Conditions for an energy difference from 2-RDM bounds: 6 electrons in 6 orbitals of the triplet B[SiH] with its Si–H5 bond stretched to 2.95 Å

The triplet BH₃Si (SMILES B[SiH]), with its Si–H5 bond stretched from 1.48 to 2.95 Å. It lies in the xy plane. Bond lengths in Å: B–Si 1.88. We keep 6 electrons in 6 localized ROHF/6-31G orbitals of the triplet, and freeze the other 16. Filled in the mean field: 1 = σ(B–Si), 2 = sp(Si). Half filled: 3 = s(H5), 4 = πz(B–Si). Empty: 5 = p(Si), 6 = σ*(B–Si).

H = Σ h_pq E_pq + ½ Σ (pq|rs)(E_pq E_rs − δ_qr E_ps), where E_pq = a_p†a_q + b_p†b_q, and a and b annihilate up and down electrons. Our bounds are for this finite model, defined by these rounded integrals, with h_pq = h_qp, (pq|rs) = (qp|rs) = (rs|pq) and all others zero. Repulsion integrals under 4 were replaced by their mean field. All energies are in millihartree.
h11 = −2179, h22 = −1940, h33 = −1348, h44 = −1702, h55 = −1716, h66 = −1420, h12 = −135, h13 = −5, h15 = 6, h16 = 90, h23 = 41, h25 = 33, h26 = 69, h35 = 55, h36 = −33, h56 = −10
(11|11) = 547, (11|22) = 288, (11|33) = 148, (11|44) = 345, (11|55) = 329, (11|66) = 451, (22|22) = 435, (22|33) = 212, (22|44) = 314, (22|55) = 363, (22|66) = 307, (33|33) = 610, (33|44) = 160, (33|55) = 193, (33|66) = 161, (44|44) = 324, (44|55) = 306, (44|66) = 320, (55|55) = 377, (55|66) = 317, (66|66) = 415
(12|12) = 10, (14|14) = 37, (15|15) = 20, (16|16) = 93, (23|23) = 12, (24|24) = 47, (25|25) = 69, (26|26) = 37, (35|35) = 9, (45|45) = 16, (46|46) = 17, (56|56) = 21
(11|12) = 12, (11|13) = 19, (11|16) = 44, (11|23) = −20, (11|26) = −61, (11|35) = −13, (11|36) = 17, (22|16) = −58, (22|23) = −29, (22|25) = −5, (22|26) = 32, (22|35) = −14, (33|12) = −6, (33|13) = −20, (33|15) = −6, (33|16) = −18, (33|23) = 49, (33|25) = −24, (33|26) = 18, (33|35) = 51, (33|36) = −25, (44|12) = 15, (44|13) = 6, (44|16) = −17, (44|23) = −21, (44|26) = −22, (44|35) = −12, (44|36) = 7, (55|12) = 19, (55|16) = −47, (55|23) = −22, (55|25) = −5, (55|26) = −13, (55|35) = −15, (55|36) = 4, (66|12) = 5, (66|13) = 14, (66|16) = 38, (66|23) = −20, (66|26) = −36, (66|35) = −12, (66|36) = 13
(12|16) = −17, (12|26) = −13, (13|16) = 7, (14|24) = 20, (14|46) = −11, (15|25) = 22, (15|56) = −19, (16|23) = 4, (16|26) = −13, (16|36) = 7, (23|25) = −10, (23|35) = 8, (24|34) = −6, (24|46) = −13, (25|35) = −8, (25|56) = −19, (26|36) = −6, (35|36) = −4

Let Δ be the energy of the lowest quintet with 6 electrons less that of the lowest triplet with 6, which is a spin gap within these orbitals. The difference of two lower bounds only estimates Δ. A rigorous window takes each lower bound against the other state's upper bound, so its width is the sum of the two gaps. Which conditions narrow it? The variational 2-RDM (two-electron reduced density matrix) lower bound, or bootstrap, is a semidefinite program. Its unknowns are the one- and two-body moments (expectation values), and it minimizes ⟨H⟩ under conditions that the true state meets. The moments that it finds, the minimizer, need not be those of any state. They can be taken real, and averaged over spin rotations and the changes of orbitals' signs that leave H unchanged. For an open shell, averaging over rotations makes the program smaller but the bound weaker. We start with the sum rules ⟨N⟩ = 6, ⟨E_pq N⟩ = 6⟨E_pq⟩ and ⟨S²⟩ = 2 for the triplet, or ⟨N⟩ = 6, ⟨E_pq N⟩ = 6⟨E_pq⟩ and ⟨S²⟩ = 6 for the quintet, and with ⟨O†O⟩ ≥ 0 for every O that removes two electrons (the P condition), adds two (Q) or moves one (G). At each step we try further conditions, going on to larger ones, up to a limit, if none gains much. We shortlist them by their results, and from that list keep for both states the cheapest that narrows the window at least nine tenths as much as the best. Where a cost differs between the states we give the larger.

For orbital 1, say, α1 = a1†a1, β1 = b1†b1, α1′ = 1 − α1, n1 = E11, m1 = 2 − n1, q1 = n1 − 1, S1 is its spin, and s1 and d1 project on single and double occupation. Numbers are computed in floating point unless they are called proved. Proved bounds are rounded outwards. Unproved energies and gains can be off by 1 in their last digit, as we round them so that they add up. Working uses the printed numbers, an expectation value given without working uses the unrounded moments, and a 0 may be a small number rounded.

The upper bounds come from trial states. Their main configurations are given as the number of electrons in each orbital, with their weights rounded down.
With 6 electrons, the lowest triplet eigenvector is at −7092.163, with 221100 95.4%, 201120 1.6%, 211110 1.6%, 021102 0.45%, 121110 0.17%, 212100 0.09%.
With 6 electrons, the lowest quintet eigenvector is at −7018.272, with 211110 84.6%, 121110 14.1%, 111111 0.39%, 011112 0.36%, 021111 0.18%, 201111 0.14%.
They put Δ at 73.891.

Step 1. P, Q and G leave gaps of 7.845 and 4.003. So the difference of the two lower bounds has an error of +3.842, and the window on Δ has width 11.848.

We look at the triplet. We show a few of the moments, rounded, in units of 10⁻⁴. We mostly pick ones that differ a lot from the trial state's, or that a test below depends on.
moment | meaning | trial state | minimizer
d5 | p(Si) doubly occupied | 177 | 256
m2n5 | holes in sp(Si) times electrons in p(Si) | 861 | 1425
S2·S3 | spin correlation of sp(Si) and s(H5) | −74 | −289
S3·S5 | spin correlation of s(H5) and p(Si) | −90 | −407
S4·S5 | spin correlation of πz(B–Si) and p(Si) | 44 | 242
E62 | an electron from sp(Si) to σ*(B–Si) | −80 | −43
E61² | a pair from σ(B–Si) to σ*(B–Si) | −1367 | −1750
Against the trial state, the minimizer changes the terms of H that move no electrons by +15.63. Among the others, it saves most on moving a pair from σ(B–Si) to σ*(B–Si) (−3.56), then an electron from sp(Si) to σ*(B–Si) (−3.35), then an electron from s(H5) to p(Si) (−2.75).

To find the numbered tests, we scan thousands of simple inequalities at the minimizer, and pick a few that it breaks, favouring short ones with a large estimated gain. For contrast, we sometimes add one that it meets.

(1) The spin of πz(B–Si) can couple to p(Si) only while that holds one electron, and S4·S5 is −¾ in a singlet and ¼ in a triplet. So S4·S5 ≤ ¼ s5.
⟨¼ s5 − S4·S5⟩ = ¼(481) − 242 ≈ −122, which is impossible. The trial state gives 4.7.

(2) X = α3 + α5 − α2′ takes integer values, so X(X − 1) ≥ 0.
⟨½X(X − 1)⟩ = ⟨α2′ − α2′α3 − α2′α5 + α3α5⟩ = 480 − 353 − 325 + 103 = −95, which is impossible. The trial state gives 12.3.

We look at the quintet.
moment | meaning | trial state | minimizer
d6 | σ*(B–Si) doubly occupied | 36 | 110
q5 | excess electrons in p(Si) | −2 | −120
s5 | p(Si) singly occupied | 9997 | 9877
S3·S6 | spin correlation of s(H5) and σ*(B–Si) | 18 | 58
E61² | a pair from σ(B–Si) to σ*(B–Si) | −1106 | −1446
Against the trial state, the minimizer changes the terms of H that move no electrons by +5.91. Among the others, it saves most on moving a pair from σ(B–Si) to σ*(B–Si) (−3.16), then an electron from sp(Si) to σ*(B–Si) (−2.79), then an electron from σ(B–Si) to σ*(B–Si) (−1.77).

(3) The spin of s(H5) can couple to σ*(B–Si) only while that holds one electron. So S3·S6 ≤ ¼ s6.
⟨¼ s6 − S3·S6⟩ = ¼(19) − 58 ≈ −53, which is impossible. The trial state gives 0.6.

(4) The spin of σ*(B–Si) can't pair fully with σ(B–Si) and sp(Si) at once. They have spin j ≤ 1, and its product with a spin ½ is at least −(j + 1)/2. So S6·(S1 + S2) ≥ −s6.
⟨s6 + S1·S6 + S2·S6⟩ = 19 + (−5) + 4 = 18, so it holds. The trial state gives 90.

Erdahl's T1 condition is ⟨O†O + OO†⟩ ≥ 0 for any sum O of products of three annihilators. The three-body terms cancel. T2 is like T1, but for products of a creator followed by two annihilators. Braces limit O to some orbitals. Three sets in braces give the orbitals for each of O's three factors. Doublet or quartet limits O to that spin. We can ask that a few orbitals have a positive reduced density matrix, with only the electron numbers and spins that the other orbitals can complete. Its higher moments are new unknowns, shared with any other condition on those orbitals.
A condition's cost is its number of Lagrange multipliers: one for an equation or inequality, and r(r + 1)/2 for each spin block with r rows, which makes 2034 for P, Q and G. Its gain is the rise in the bound when we add it and solve again.
To search for good orbitals for a type of condition, we estimate the gains of many choices for one state, solve with up to three of the most promising, and list the best for that state. Other candidates may just take the orbitals of a numbered test. In all we solve with 20 conditions, and list 11.
condition | cost | triplet's gain | quintet's gain | error | width
(1) alone | 1 | 0.490 | 0.000 | +3.352 | 11.358
(3) alone | 1 | 0.000 | 0.276 | +4.118 | 11.572
density matrix of {4,5} | 15 | 0.490 | 0.007 | +3.359 | 11.351
(2) for every choice of orbitals | 20 | 0.305 | 0.001 | +3.538 | 11.542
T1 on {1,2,6} | 37 | 0.559 | 0.777 | +4.060 | 10.512
quartet T2 on {1,2,6} | 45 | 0.818 | 0.166 | +3.190 | 10.864
quartet T1 on {1,2,3,5,6} | 55 | 0.593 | 0.002 | +3.251 | 11.253
density matrix of {2,3,5} | 103 | 0.384 | 0.232 | +3.690 | 11.232
density matrix of {1,2,6} | 103 | 3.024 | 1.805 | +2.623 | 7.019
T2 on {1,2,6}†{4}{1,2,6} | 216 | 2.665 | 1.704 | +2.881 | 7.479
doublet T2 on {1,2,3,6}†{4}{1,2,6} | 300 | 1.994 | 1.823 | +3.671 | 8.031
We keep the density matrix of {1,2,6}, and the gaps become 4.821 and 2.198.

Step 2. The triplet has the larger gap.
moment | meaning | trial state | minimizer
d5 | p(Si) doubly occupied | 177 | 269
S3·S5 | spin correlation of s(H5) and p(Si) | −90 | −307
S4·S5 | spin correlation of πz(B–Si) and p(Si) | 44 | 198
E53 | an electron from s(H5) to p(Si) | −389 | −629
E52² | a pair from sp(Si) to p(Si) | −2538 | −3036

The negative eigenvalues of the whole T1 matrix, over spin orbitals, add up to −2414 in those units, with most weight on products of the orbitals 235 (21%), 245 (15%), 345 (10%) and 234 (9%). Those of T2 add up to −8843, led by 5†35 (7%), 3†25 (5%), 2†23 (5%) and 5†45 (4%).

(5) W = S3·S5 − 3 S4·S5 vanishes unless p(Si) has an unpaired electron. If only orbital 3 has one too, W ≥ −¾, and if only 4 has, W ≥ −¾. If both have, W is −½ in the quartet and ½ ± ½√13 in the doublets. So, rounding down, W ≥ −(11/8) s5.
⟨(11/8) s5 + S3·S5 − 3 S4·S5⟩ = (11/8)(273) + (−307) − 3(198) ≈ −526, which is impossible. The trial state gives 46.

(6) This tests the spins and occupations of πz(B–Si) and p(Si) with the T2 operators u = b5†b4a5, v = α5a4 and w = β5a4, writing (u,v) for ⟨u†v + vu†⟩.
(u,u) = ⟨β4α5β5′ + β4′α5′β5⟩ = ⟨β5 + β4α5 − β4β5 − α5β5⟩ = 405 + 135 − 267 − 269 = 4
(v,v) = ⟨α4α5 + α4′α5⟩ = ⟨α5⟩ = 405
(w,w) = ⟨α4β5 + α4′β5⟩ = ⟨β5⟩ = 405
(u,v) = ⟨−a4†b5†b4a5⟩ = 132
(u,w) = ⟨a4†b5†b4a5⟩ = −132
(v,w) = ⟨α5β5⟩ = 269
For O = 2u − v + w, (O,O) = 4(4) + 405 + 405 − 4(132) + 4(−132) − 2(269) = −768, which is impossible. The trial state gives 232.

We solve with 15 conditions, and list 8.
condition | cost | triplet's gain | quintet's gain | error | width
(5) alone | 1 | 0.567 | 0.000 | +2.056 | 6.452
(6) for every choice of orbitals | 30 | 0.530 | 0.044 | +2.137 | 6.445
T2 on {4,5} | 39 | 0.360 | 0.000 | +2.263 | 6.659
doublet T2 on {4}†{5}{1,2,3,5,6} | 45 | 1.273 | 0.000 | +1.350 | 5.746
quartet T1 on {1,2,3,5,6} | 55 | 0.422 | 0.000 | +2.201 | 6.597
(5) for every choice of orbitals | 120 | 0.942 | 0.027 | +1.708 | 6.050
quartet T2 on {1,2,4,6} | 300 | 0.623 | 0.016 | +2.016 | 6.380
doublet T2 on {1,2,3,6}†{4}{1,2,6} | 300 | 1.391 | 0.816 | +2.048 | 4.812
We keep doublet T2 on {1,2,3,6}†{4}{1,2,6}, and the gaps become 3.430 and 1.382.

Step 3. The triplet has the larger gap.
moment | meaning | trial state | minimizer
S2·S3 | spin correlation of sp(Si) and s(H5) | −74 | −249
S3·S5 | spin correlation of s(H5) and p(Si) | −90 | −269
S4·S5 | spin correlation of πz(B–Si) and p(Si) | 44 | 197
S4·S6 | spin correlation of πz(B–Si) and σ*(B–Si) | −1 | −38
E32 | an electron from sp(Si) to s(H5) | 414 | 758

(7) W = S4·S6 − S5·S6 vanishes unless σ*(B–Si) has an unpaired electron. If only orbital 4 has one too, W ≥ −¾, and if only 5 has, W ≥ −¼. If both have, W is 0 in the quartet and ±½√3 in the doublets. So, rounding down, W ≥ −⅞ s6.
⟨⅞ s6 + S4·S6 − S5·S6⟩ = ⅞(6) + (−38) − 23 ≈ −56, which is impossible. The trial state gives 7.5.

(8) This tests the spins and occupations of sp(Si), πz(B–Si) and p(Si) with the T1 operators u = a2a4b5 and v = a2b4a5.
(u,u) = ⟨α2α4β5 + α2′α4′β5′⟩ = ⟨α2′ − α2′α4 − α2′β5 + α4β5⟩ = 416 − 170 − 334 + 140 = 52
(v,v) = ⟨α2β4α5 + α2′β4′α5′⟩ = ⟨α2′ − α2′β4 − α2′α5 + β4α5⟩ = 416 − 227 − 276 + 140 = 53
(u,v) = ⟨−a4†b5†b4a5⟩ = 132
For O = u − v, (O,O) = 52 + 53 − 2(132) = −159, which is impossible. The trial state gives 33.

We solve with 15 conditions, and list 9.
condition | cost | triplet's gain | quintet's gain | error | width
(7) alone | 1 | 0.291 | 0.000 | +1.757 | 4.521
quartet T2 on {2,4,6} | 45 | 0.428 | 0.000 | +1.620 | 4.384
(8) for every choice of orbitals | 60 | 0.313 | 0.014 | +1.749 | 4.485
density matrix of {2,4,5} | 103 | 0.492 | 0.160 | +1.716 | 4.160
(7) for every choice of orbitals | 120 | 0.460 | 0.000 | +1.588 | 4.352
quartet T1 | 210 | 0.360 | 0.000 | +1.688 | 4.452
T1 on {2,3,4,5} | 220 | 0.733 | 0.002 | +1.317 | 4.077
quartet T2 on {1,2,5,6} | 300 | 0.090 | 0.013 | +1.971 | 4.709
density matrices of {2,4,5}, {3,4,5} and {4,5,6} | 309 | 1.078 | 0.290 | +1.260 | 3.444
We keep the density matrices of {2,4,5}, {3,4,5} and {4,5,6}, and the gaps become 2.352 and 1.092.

Step 4. The triplet has the larger gap. The unit is now 10⁻⁵.
moment | meaning | trial state | minimizer
d6 | σ*(B–Si) doubly occupied | 619 | 724
n5 | electrons in p(Si) | 5494 | 7346
S2·S3 | spin correlation of sp(Si) and s(H5) | −742 | −1642
E32 | an electron from sp(Si) to s(H5) | 4141 | 6529
E24E64 | electrons from πz(B–Si) to sp(Si) and from πz(B–Si) to σ*(B–Si) | 0 | 545

(9) This tests the amplitude for moving two electrons from πz(B–Si) to sp(Si) and σ*(B–Si) with the T1 operators u = a1a2b6, v = a1b2a6 and w = a1a4b4.
(u,u) = ⟨α1α2β6 + α1′α2′β6′⟩ = ⟨β6 + α1′α2′ − α1′β6 − α2′β6⟩ = 803 + 162 − 639 − 291 = 35
(v,v) = ⟨α1β2α6 + α1′β2′α6′⟩ = ⟨α6 + α1′β2′ − α1′α6 − β2′α6⟩ = 803 + 211 − 636 − 291 = 87
(w,w) = ⟨α1α4β4 + α1′α4′β4′⟩ = ⟨α1′ − α1′α4 − α1′β4 + α4β4⟩ = 942 − 459 − 545 + 326 = 264
(u,v) = ⟨−a2†b6†b2a6⟩ = −7
(u,w) = ⟨a2†b6†b4a4⟩ = 272
(v,w) = ⟨−a6†b2†b4a4⟩ = −272
For O = u − v − w, (O,O) = 35 + 87 + 264 − 2(−7) − 2(272) + 2(−272) = −688, which is impossible. The trial state gives 88.

(10) This tests the amplitude for moving two electrons from πz(B–Si) to sp(Si) and σ*(B–Si) with the T2 operators u = b6†a4a6 and v = b4†a2a6.
(u,u) = ⟨α4α6β6′ + α4′α6′β6⟩ = ⟨β6 + α4α6 − α4β6 − α6β6⟩ = 803 + 267 − 343 − 724 = 3
(v,v) = ⟨α2β4′α6 + α2′β4α6′⟩ = ⟨α6 + α2′β4 − α2′α6 − β4α6⟩ = 803 + 1987 − 298 − 343 = 2149
(u,v) = ⟨−a2†b6†b4a4⟩ = −272
For O = 10u + v, (O,O) = 100(3) + 2149 + 20(−272) = −2991, which is impossible. The trial state gives 5972. Mixing in 2991/8963 ≈ 33% of the trial state would repair it, so alone it can close at most that much of the gap.

T2′ extends T2 by letting each of its two squares add its own single annihilators, on any of the same orbitals, to O.
We solve with 22 conditions, and list 11. From a long list like this one we also drop some at random, but never the best of all for that state.
condition | cost | triplet's gain | quintet's gain | error | width
(9) alone | 1 | 0.060 | 0.001 | +1.201 | 3.383
(10) alone | 1 | 0.024 | 0.000 | +1.236 | 3.420
(9) with any coefficients | 6 | 0.063 | 0.002 | +1.199 | 3.379
(10) for every choice of orbitals | 120 | 0.024 | 0.000 | +1.236 | 3.420
quartet T1 | 210 | 0.010 | 0.000 | +1.250 | 3.434
doublet T2 on {1,2,3,6}†{5}{1,3,6} | 300 | 0.002 | 0.474 | +1.732 | 2.968
T2 on {1,2,5}†{2,3}{2,3,5} | 345 | 0.135 | 0.004 | +1.129 | 3.305
density matrices of {1,2,3}, {1,3,5}, {2,3,5} and {2,4,6} | 412 | 0.646 | 0.254 | +0.868 | 2.544
T2′ on {1,2,5}†{2,3,5}{2,3,5} | 675 | 0.189 | 0.014 | +1.085 | 3.241
density matrix of {1,2,4,6} | 813 | 0.830 | 0.189 | +0.619 | 2.425
T1 on {1,2,3,5,6} | 875 | 0.853 | 0.763 | +1.170 | 1.828
We keep T1 on {1,2,3,5,6}, and the gaps become 1.499 and 0.329.

Step 5. The triplet has the larger gap. The unit is now 10⁻⁴.
moment | meaning | trial state | minimizer
d6 | σ*(B–Si) doubly occupied | 62 | 67
n5 | electrons in p(Si) | 549 | 722
S2·S3 | spin correlation of sp(Si) and s(H5) | −74 | −154
E21 | an electron from σ(B–Si) to sp(Si) | 61 | 120
E24E64 | electrons from πz(B–Si) to sp(Si) and from πz(B–Si) to σ*(B–Si) | 0 | 58

(11) This tests the amplitude for moving two electrons from πz(B–Si) to sp(Si) and σ*(B–Si) with the T2 operators u = b6†b2a6, v = b6†a4b4 and w = β6a2.
(u,u) = ⟨β2α6β6′ + β2′α6′β6⟩ = ⟨α6 − β2′α6 + β2′β6 − α6β6⟩ = 75 − 23 + 24 − 67 = 9
(v,v) = ⟨α4β4β6′ + α4′β4′β6⟩ = ⟨β6 + α4β4 − α4β6 − β4β6⟩ = 75 + 36 − 37 − 29 = 45
(w,w) = ⟨α2β6 + α2′β6⟩ = ⟨β6⟩ = 75
(u,v) = ⟨−a6†b2†b4a4⟩ = −29
(u,w) = ⟨a2†b6†b2a6⟩ = 1
(v,w) = ⟨−a2†b6†b4a4⟩ = −29
For O = 5u + 3v + w, (O,O) = 25(9) + 9(45) + 75 + 30(−29) + 10(1) + 6(−29) = −329, which is impossible. The trial state gives 176.

We solve with 16 conditions, and list 9.
condition | cost | triplet's gain | quintet's gain | error | width
(11) with any coefficients | 6 | 0.028 | 0.000 | +1.142 | 1.800
quartet T2 on {1,2,4,6} | 300 | 0.221 | 0.000 | +0.949 | 1.607
T2 on {2,4,6} | 423 | 0.151 | 0.000 | +1.019 | 1.677
doublet T2 on {1,2,4,6}†{2,4}{2,4,6} | 528 | 0.056 | 0.001 | +1.115 | 1.771
T2 on {1,2,6}†{4,6}{1,2,4} | 681 | 0.182 | 0.000 | +0.988 | 1.646
T1 on {1,2,3,4,6} | 875 | 0.137 | 0.027 | +1.060 | 1.664
quartet T2 on {1,2,3,4,6} | 1275 | 0.244 | 0.000 | +0.926 | 1.584
density matrices of {1,2,4,6} and {2,3,4,6} | 1626 | 0.969 | 0.149 | +0.350 | 0.710
T2 on {1,2,5,6}†{4,6}{1,2,3,4} | 2236 | 0.288 | 0.002 | +0.884 | 1.538
We keep the density matrices of {1,2,4,6} and {2,3,4,6}, and the gaps become 0.530 and 0.180.

For comparison, P, Q and G would leave 2.422 and 0.370 with all of T1 at a cost of 2695, or 0.191 and 0.043 with all of T2′ at a cost of 30201.

For the member of the multiplet with Sz = S, which S₊ annihilates, instead of the average over rotations, P, Q and G alone would cost 5772 and leave an energy gap of 2.028 for the triplet and 0.000 for the quintet.

For the conditions that we kept, the Lagrange multipliers write H as a constant plus terms with nonnegative expectation values (a sum-of-squares certificate, too long to print). Rounding them and the trial states, checking in exact arithmetic and rounding the result outwards proves −7092.693 ≤ E(triplet) ≤ −7092.162 and −7018.453 ≤ E(quintet) ≤ −7018.272.
So 73.709 ≤ Δ ≤ 74.421.